Magnetization curves of an Ising model on the honeycomb lattice, with J₁, J₂ and J₃

The infinite honeycomb lattice consists of the integer points (x, y) with x − y not divisible by 3, with metric R² = x² + xy + y². Each site has a spin σ = ±1, and H = Σ J σᵢσⱼ, counting each pair once, with couplings labelled by symmetry class.

class | R² | example | pairs per site
1 | 1 | (1,0) to (0,1) | 3/2
2 | 3 | (2,0) to (0,1) | 3
3 | 4 | (−1,0) to (1,0) | 3/2

Bound the least energy per site E₀ at each magnetization M from 0 to 1, for (J₁, J₂, J₃) = (5, 2, −3), (5, 3, 1), (5, 1, 4), (10, 1, 1), (4, 2, 1), (−10, 7, 4), (12, 4, 1) and (6, 2, 1).

With spatial averages M = ⟨σ⟩ and C = ⟨σᵢσⱼ⟩, the energy per site is E = (3/2)J₁C₁ + 3J₂C₂ + (3/2)J₃C₃. An inequality that holds in every state of a small cluster can be averaged over all the cluster's symmetry images. That makes it a linear constraint on these moments in any configuration, periodic or not. Below, a, b, c, … are the values on a cluster's sites, in order, and brackets give the classes of their pairs. Coexisting domains of two structures attain the chord between their points (M, E). Kanamori's method proves a chord to be E₀ by writing E minus the chord as a sum of nonnegative terms.

For (5, 2, −3), E = (15/2)C₁ + 6C₂ − (9/2)C₃. A search of periodic cells suggests these structures, with moments (M, C₁, C₂, C₃):
I: σ = −1 only where x + y ≡ 0 mod 2 (4-site cell); (0, −1/3, −1/3, 1); E = −9
II: σ = −1 only at (0,1), (2,1), with periods (2,2), (−2,4) (8-site 2×2 cell); (1/2, 0, 0, 1); E = −9/2
III: σ = +1 everywhere; (1, 1, 1, 1); E = 9

On the right triangle a (−1,0), b (1,0), c (0,1) [bc in class 1; ac in 2; ab in 3], ⟨(b+c−a)²⟩ = 3 + 2C₁ − 2C₂ − 2C₃ ≥ 1, as the sum is odd, so L₁ = 1 + C₁ − C₂ − C₃ ≥ 0.
On the centred triangle a (1,−1), b (1,0), c (2,0), d (0,1) [ab, bc, bd in 1; ac, ad, cd in 2], ⟨(a+b+c+d−1)²⟩ = 5 − 8M + 6C₁ + 6C₂ ≥ 1, so L₂ = 2 − 4M + 3C₁ + 3C₂ ≥ 0.
Chord I–II is exact, as E − (9M − 9) = (3/4)L₁ + (9/4)L₂ + (15/4)(1 − C₃) ≥ 0.
On (2,0), (0,1) [in class 2], L₃ = ⟨(1−a)(1−b)⟩ = 1 − 2M + C₂ ≥ 0.
On (1,0), (0,1) [in class 1], L₄ = ⟨(1−a)(1−b)⟩ = 1 − 2M + C₁ ≥ 0.
Chord II–III is exact, as E − (27M − 18) = (9/2)L₁ + (21/2)L₃ + 3L₄ ≥ 0.

So in a field, with energy E − hM, M = 0 for 0 < h < 9, M = 1/2 for 9 < h < 27 and M = 1 for h > 27. A linear program at fixed M also bounds E₀, starting from the range that the one-site moment leaves each term alone (Fréchet's inequalities). The table gives its bound at the M of I and II as larger clusters are admitted, and the worst gap there, relative to the 9 by which I beats a random arrangement with the same M, which has E = 0.

M | 0 | 1/2 | gap
each term alone (Fréchet) | −18 | −9/2 | 100%
plus L on ≤ 3 sites | −18 | −9/2 | 100%
plus L on ≤ 4 sites | −9 | −9/2 | 0

For (5, 3, 1), E = (15/2)C₁ + 9C₂ + (3/2)C₃. The candidates are:
IV: σ = −1 only where 4x − y ≡ 1, 2, 4, 11 mod 12 (8-site cell); (0, −1/3, −1/3, 1/3); E = −5
V: σ = −1 only where x ≡ 0 mod 3 (6-site √3×√3 cell); (1/3, 1/9, −1/3, 1/9); E = −2
VI: σ = −1 only where 4x − y ≡ 1, 11 mod 12 (8-site cell); (1/2, 0, 0, 2/3); E = 1
VII: σ = −1 only at (1,0), with periods (3,0), (0,3) (6-site √3×√3 cell); (2/3, 1/3, 1/3, 1/3); E = 6
III: M = 1, E = 18

On (2,0), (0,1), (1,2) [all pairs in class 2], (a+b+c)² ≥ 1 gives L₅ = 1 + 3C₂ ≥ 0.
On the regular hexagon a (1,0), b (2,0), c (0,1), d (2,1), e (0,2), f (1,2) [ab, ac, bd, ce, df, ef in 1; ad, ae, bc, bf, cf, de in 2; af, be, cd in 3], ⟨(a+b+c+d+e+f−1)²⟩ = 7 − 12M + 12C₁ + 12C₂ + 6C₃ ≥ 1, so L₆ = 1 − 2M + 2C₁ + 2C₂ + C₃ ≥ 0.
Chord IV–V is exact, as E − (9M − 5) = (3/2)L₂ + (1/2)L₅ + (3/2)L₆ ≥ 0.
On the sites of L₆, ⟨(a+b+c+d+e+f−3)²⟩ = 15 − 36M + 12C₁ + 12C₂ + 6C₃ ≥ 1, so L₇ = 7 − 18M + 6C₁ + 6C₂ + 3C₃ ≥ 0.
Chord V–VI is exact, as E − (18M − 8) = (3/2)L₂ + (3/2)L₃ + (1/2)L₇ ≥ 0.
Chord VI–VII is exact, as E − (30M − 14) = 6L₃ + (9/2)L₄ + (1/2)L₇ ≥ 0.
On (−1,0), (1,0) [in class 3], L₈ = ⟨(1−a)(1−b)⟩ = 1 − 2M + C₃ ≥ 0.
Chord VII–III is exact, as E − (36M − 18) = 9L₃ + (15/2)L₄ + (3/2)L₈ ≥ 0.
So M = 0 for 0 < h < 9, M = 1/3 for 9 < h < 18, M = 1/2 for 18 < h < 30, M = 2/3 for 30 < h < 36 and M = 1 for h > 36. At M = 0 the linear program's bound, with Fréchet's inequalities always kept, drops from −5 to −6 without L₂, −6 without L₅ and −7 without L₆. No other single L matters there.

For (5, 1, 4), E = (15/2)C₁ + 3C₂ + 6C₃. The candidates are:
VIII: σ = −1 only where x − y ≡ 2 mod 3 (2-site cell); (0, −1, 1, −1); E = −21/2
IX: σ = −1 only at (2,0), (0,1), with periods (3,0), (0,3) (6-site √3×√3 cell); (1/3, −1/3, 1/3, −1/3); E = −7/2
VII: M = 2/3, E = 11/2
III: M = 1, E = 33/2

Chord VIII–IX is exact, as E − (21M − 21/2) = (9/2)L₄ + (3/2)L₆ + (9/2)L₈ ≥ 0.
Chord IX–VII is exact, as E − (27M − 25/2) = (9/2)L₄ + (1/2)L₇ + (9/2)L₈ ≥ 0.
Chord VII–III is exact, as E − (33M − 33/2) = 3L₃ + (15/2)L₄ + 6L₈ ≥ 0.
So M = 0 for 0 < h < 21, M = 1/3 for 21 < h < 27, M = 2/3 for 27 < h < 33 and M = 1 for h > 33. At M = 0 the linear program's bound drops from −21/2 to −25/2 without L₆. No other single L matters there.

For (10, 1, 1), E = 15C₁ + 3C₂ + (3/2)C₃. The candidates are:
VIII: M = 0, E = −27/2
X: σ = −1 only where x − y ≡ 1, 5 mod 9 (6-site cell); (1/3, −1/3, 1/9, 1/9); E = −9/2
VII: M = 2/3, E = 13/2
III: M = 1, E = 39/2

Chord VIII–X is exact, as E − (27M − 27/2) = 12L₄ + (3/2)L₆ ≥ 0.
Chord X–VII is exact, as E − (33M − 31/2) = 12L₄ + (1/2)L₇ ≥ 0.
Chord VII–III is exact, as E − (39M − 39/2) = 3L₃ + 15L₄ + (3/2)L₈ ≥ 0.
So M = 0 for 0 < h < 27, M = 1/3 for 27 < h < 33, M = 2/3 for 33 < h < 39 and M = 1 for h > 39. At M = 0 the linear program's bound drops from −27/2 to −31/2 without L₆. No other single L matters there.

For (4, 2, 1), E = 6C₁ + 6C₂ + (3/2)C₃. The candidates are:
IV: M = 0, E = −7/2
X: M = 1/3, E = −7/6
VI: M = 1/2, E = 1
VII: M = 2/3, E = 9/2
III: M = 1, E = 27/2

Chord IV–X is exact, as E − (7M − 7/2) = L₂ + (3/2)L₆ ≥ 0.
Chord X–VI is exact, as E − (13M − 11/2) = L₂ + (1/2)L₇ ≥ 0.
Chord VI–VII is exact, as E − (21M − 19/2) = 3L₃ + 3L₄ + (1/2)L₇ ≥ 0.
Chord VII–III is exact, as E − (27M − 27/2) = 6L₃ + 6L₄ + (3/2)L₈ ≥ 0.
So M = 0 for 0 < h < 7, M = 1/3 for 7 < h < 13, M = 1/2 for 13 < h < 21, M = 2/3 for 21 < h < 27 and M = 1 for h > 27. At M = 0 the linear program's bound drops from −7/2 to −25/6 without L₂ and −11/2 without L₆. No other single L matters there.

For (−10, 7, 4), E = −15C₁ + 21C₂ + 6C₃. The candidates are:
XI: σ = −1 only where x − y ≡ 1, 2 mod 6 (4-site cell); (0, 1/3, −1/3, −1); E = −18
XII: σ = −1 only at (0,1), (0,2), with periods (2,2), (−2,4) (8-site 2×2 cell); (1/2, 1/3, 0, 0); E = −5
III: M = 1, E = 12

On the sites of L₂, ⟨(a−b+c+d−1)²⟩ = 5 − 4M − 6C₁ + 6C₂ ≥ 1, so L₉ = 2 − 2M − 3C₁ + 3C₂ ≥ 0.
On a (0,−2), b (2,−2), c (0,−1), d (1,−1), e (−2,0), f (−1,0), g (1,0), k (2,0), l (−1,1), m (0,1), o (−2,2), p (0,2), add these lines, whose means follow the arrows:
  −(a + b + e + k + o + p) − 2(c + d + f + g + l + m) → −18M
  −(ac + bd + cd + cf + dg + ef + fl + gk + gm + lm + lo + mp) → −12C₁
  ad + af + bc + bg + ce + cg + cl + df + dk + dm + el + fm + fo + gl + gp + km + lp + mo → 18C₂
  cm + dl + fg → 3C₃
Over 2¹² states the least sum is −13, so L₁₀ = 13 − 18M − 12C₁ + 18C₂ + 3C₃ ≥ 0.
Chord XI–XII is exact, as E − (26M − 18) = 3L₈ + L₉ + L₁₀ ≥ 0.
Chord XII–III is exact, as E − (34M − 22) = 6L₃ + 6L₈ + 5L₉ ≥ 0.
So M = 0 for 0 < h < 26, M = 1/2 for 26 < h < 34 and M = 1 for h > 34. At M = 0 the linear program's bound drops from −18 to −56/3 without L₉. No other single L matters there.

For (12, 4, 1), E = 18C₁ + 12C₂ + (3/2)C₃. The candidates are:
IV: M = 0, E = −19/2
XIII: σ = −1 only at (0,−1), (2,0), (0,1), (3,1), (5,1), (0,2), (1,3), (1,5), with periods (3,3), (−3,6) (18-site 3×3 cell); (1/9, −13/27, −1/27, 7/27); E = −157/18
XIV: σ = −1 only where 2x − 5y ≡ 1, 2, 5, 13, 16, 17 mod 24 (16-site cell); (1/4, −1/2, 1/6, 1/6); E = −27/4
X: M = 1/3, E = −9/2
VI: M = 1/2, E = 1
VII: M = 2/3, E = 21/2
III: M = 1, E = 63/2

On (1,0), (2,0), (0,1) [ab, ac in 1; bc in 2], (a+b+c)² ≥ 1 gives L₁₁ = 1 + 2C₁ + C₂ ≥ 0.
Chord IV–XIII is exact, as E − (7M − 19/2) = L₂ + (3/2)L₆ + 6L₁₁ ≥ 0.
On a (2,−2), b (3,−2), c (0,−1), d (1,−1), e (3,−1), f (4,−1), g (−1,0), k (1,0), l (2,0), m (4,0), o (−1,1), p (0,1), r (2,1), s (3,1), t (0,2), u (1,2), add:
  −(a + b + c + f + g + m + o + s + t + u) − 2(d + e + p + r) − 4(k + l) → −26M
  3(dk + el + kl + kp + lr) + 2(ad + be + cd + ef + op + pt + rs + ru) + ab + cg + fm + go + ms + tu → 37C₁
  ac + ak + bf + bl + ck + dg + dl + dp + ek + em + er + fl + gp + ko + kr + kt + lp + ls + lu + mr + ot + su → 22C₂
  gk + lm → 2C₃
Over 2¹⁶ states the least sum is −21, so L₁₂ = 21 − 26M + 37C₁ + 22C₂ + 2C₃ ≥ 0.
Chord XIII–XIV is exact, as E − ((71/5)M − 103/10) = (3/5)L₂ + (7/10)L₆ + (2/5)L₁₂ ≥ 0.
Chord XIV–X is exact, as E − (27M − 27/2) = 3L₂ + 6L₄ + (3/2)L₆ ≥ 0.
Chord X–VI is exact, as E − (33M − 31/2) = 3L₂ + 6L₄ + (1/2)L₇ ≥ 0.
Chord VI–VII is exact, as E − (57M − 55/2) = 9L₃ + 15L₄ + (1/2)L₇ ≥ 0.
Chord VII–III is exact, as E − (63M − 63/2) = 12L₃ + 18L₄ + (3/2)L₈ ≥ 0.
So M = 0 for 0 < h < 7, M = 1/9 for 7 < h < 71/5, M = 1/4 for 71/5 < h < 27, M = 1/3 for 27 < h < 33, M = 1/2 for 33 < h < 57, M = 2/3 for 57 < h < 63 and M = 1 for h > 63. At M = 0 the linear program's bound drops from −19/2 to −827/74 without L₆ and −103/10 without L₁₁. No other single L matters there.

For (6, 2, 1), E = 9C₁ + 6C₂ + (3/2)C₃. The candidates are:
VIII: M = 0, E = −9/2
XV: σ = −1 only at (3,−2), (0,−1), (−2,0), (1,0), (5,0), (0,1), (2,1), (6,1), (−2,2), (3,2), (−1,3), (1,3), (0,5), (0,7), with periods (4,4), (−4,8) (32-site 4×4 cell); (1/8, −7/12, 1/6, 1/12); E = −33/8
XVI: σ = −1 only at (0,−4), (0,−1), (−4,0), (4,0), (8,0), (0,1), (2,1), (5,1), (1,3), (1,5), (0,7), (1,8), with periods (3,3), (−6,9) (30-site cell); (1/5, −3/5, 13/45, 1/45); E = −109/30
XIV: M = 1/4, E = −13/4
X: M = 1/3, E = −13/6
VI: M = 1/2, E = 1
VII: M = 2/3, E = 11/2
III: M = 1, E = 33/2

Chord VIII–XV is exact, as E − (3M − 9/2) = (3/2)L₆ + 3L₁₁ ≥ 0.
On a cluster of 15 sites, optimized weights (not listed), checked on all 2¹⁵ states, give L₁₃ = 21 − 12M + 33C₁ + 6C₂ − 8C₃ ≥ 0.
Chord XV–XVI is not proved: E − ((59/9)M − 8689/1746) = (3067/1746)L₆ + (41/291)L₁₁ + (80/873)L₁₂ + (16/291)L₁₃ ≥ 0 falls 28/873 short, at moments (13/97, −63/97, 29/97, −3/97) for which no structure was found.
Chord XVI–XIV is exact, as E − ((23/3)M − 31/6) = (1/2)L₄ + (7/6)L₆ + (1/6)L₁₂ ≥ 0.
Chord XIV–X is exact, as E − (13M − 13/2) = L₂ + 3L₄ + (3/2)L₆ ≥ 0.
Chord X–VI is exact, as E − (19M − 17/2) = L₂ + 3L₄ + (1/2)L₇ ≥ 0.
Chord VI–VII is exact, as E − (27M − 25/2) = 3L₃ + 6L₄ + (1/2)L₇ ≥ 0.
Chord VII–III is exact, as E − (33M − 33/2) = 6L₃ + 9L₄ + (3/2)L₈ ≥ 0.
So M = 0 for 0 < h < 3, M = 1/4 for 23/3 < h < 13, M = 1/3 for 13 < h < 19, M = 1/2 for 19 < h < 27, M = 2/3 for 27 < h < 33 and M = 1 for h > 33. This leaves out the structures next to an unproved chord. At M = 0 the linear program's bound drops from −9/2 to −469/74 without L₆ and −5 without L₁₁. No other single L matters there.

The searches whose results were kept took 2 s.